Squares of differential operators for a quartic dispersion

(a) On the line, with p = −i d/dx, let H = p⁴ − p² + 4x⁴. Enclose E₀, the infimum of ⟨H⟩.
(b) As in (a), with H = p⁴ − 3p² + 4x⁴.
(c) As in (a), with H = p⁴ − 6p² + 4x⁴.

Bounds are rounded outwards (lower ones down, upper ones up). Gaps and percentages come from the rounded numbers as printed.

(a) H is real, so take ψ real. Products are reduced by parts: ∫fψψ′ = −½∫f′ψ², ∫fψ′ψ″ = −½∫f′ψ′² and ∫fψψ″ = ∫(½f″ψ² − fψ′²).

The squares
  ‖ψ″ + (4/5)ψ‖² = ⟨p⁴ − (8/5)p² + 16/25⟩
  4‖x²ψ − (3/10)ψ‖² = ⟨4x⁴ − (12/5)x² + 9/25⟩
  (3/5)‖ψ′ + 2xψ‖² = ⟨(3/5)p² + (12/5)x² − 6/5⟩
add up to ⟨H − 1/5⟩, so E₀ ≥ 1/5 = 0.2.

Mixing xψ′ into the squares does better:
  ‖ψ″ + 2x²ψ + 2xψ′ + (9/8)ψ‖² = ⟨p⁴ − (17/4)p² + 4x⁴ − (15/2)x² + 193/64⟩
  (13/4)‖ψ′ + (3/2)xψ‖² = ⟨(13/4)p² + (117/16)x² − 39/8⟩
  (3/16)‖xψ‖² = ⟨(3/16)x²⟩
These add up to ⟨H − 119/64⟩, so E₀ ≥ 119/64 > 1.85.

The state e^(−3x²/4) has ⟨p⁴⟩ = 27/16, ⟨p²⟩ = 3/4 and ⟨x⁴⟩ = 1/3, so E₀ ≤ 27/16 − 3/4 + 4/3 = 109/48 < 2.28.

So 1.85 ≤ E₀ ≤ 2.28, a gap of 19% of the height above the least value of H's Weyl symbol (2.30). Numerically (uncertified) E₀ ≈ 2.050. On the same scale the lower bounds 0.20 and 1.85 miss it by 80% and 8.7%, and the upper by 10%.

(b) The squares
  ‖ψ″ + (8/5)ψ‖² = ⟨p⁴ − (16/5)p² + 64/25⟩
  4‖x²ψ − (7/40)ψ‖² = ⟨4x⁴ − (7/5)x² + 49/400⟩
  (1/5)‖ψ′ + (5/2)xψ‖² = ⟨(1/5)p² + (5/4)x² − 1/2⟩
  (3/20)‖xψ‖² = ⟨(3/20)x²⟩
add up to ⟨H + 873/400⟩, so E₀ ≥ −873/400 > −2.183.

Mixing xψ′ into the squares does better:
  ‖ψ″ + 2x²ψ + 2xψ′ + (4/3)ψ‖² = ⟨p⁴ − (14/3)p² + 4x⁴ − (20/3)x² + 28/9⟩
  (5/3)‖ψ′ + 2xψ‖² = ⟨(5/3)p² + (20/3)x² − 10/3⟩
These add up to ⟨H − 2/9⟩, so E₀ ≥ 2/9 > 0.222.

The state e^(−x²) has ⟨p⁴⟩ = 3, ⟨p²⟩ = 1 and ⟨x⁴⟩ = 3/16, so E₀ ≤ 3 − 3 + 3/4 = 3/4 = 0.75.

The state (1 − x²/4)e^(−x²/2) has ⟨p⁴⟩ = 131/68, ⟨p²⟩ = 29/34 and ⟨x⁴⟩ = 19/68, so E₀ ≤ 131/68 − 87/34 + 19/17 = 33/68 < 0.486.

So 0.222 ≤ E₀ ≤ 0.486, a gap of 10% of the height above the least value of H's Weyl symbol (2.61). Numerically (uncertified) E₀ ≈ 0.3591. On the same scale the lower bounds −2.183 and 0.222 miss it by 97% and 5.3%, and the upper bounds 0.750 and 0.486 by 15% and 4.9%.

(c) The squares
  ‖ψ″ + 3ψ‖² = ⟨p⁴ − 6p² + 9⟩
  4‖x²ψ‖² = ⟨4x⁴⟩
add up to ⟨H + 9⟩, so E₀ ≥ −9.

Mixing xψ′ into the squares does better:
  ‖ψ″ + 2x²ψ + 2xψ′ + (7/3)ψ‖² = ⟨p⁴ − (20/3)p² + 4x⁴ − (8/3)x² + 43/9⟩
  (2/3)‖ψ′ + 2xψ‖² = ⟨(2/3)p² + (8/3)x² − 4/3⟩
These add up to ⟨H + 31/9⟩, so E₀ ≥ −31/9 > −3.45.

The state e^(−x²) has ⟨p⁴⟩ = 3, ⟨p²⟩ = 1 and ⟨x⁴⟩ = 3/16, so E₀ ≤ 3 − 6 + 3/4 = −9/4 = −2.25.

The state (1 − x²/2)e^(−3x²/4) has ⟨p⁴⟩ = 91/16, ⟨p²⟩ = 55/36 and ⟨x⁴⟩ = 11/81, so E₀ ≤ 91/16 − 55/6 + 44/81 = −3805/1296 < −2.93.

So −3.45 ≤ E₀ ≤ −2.93, a gap of 8.9% of the height above the least value of H's Weyl symbol (5.86). Numerically (uncertified) E₀ ≈ −3.143. On the same scale the lower bounds −9.00 and −3.45 miss it by 100% and 5.2%, and the upper bounds −2.25 and −2.93 by 15% and 3.6%.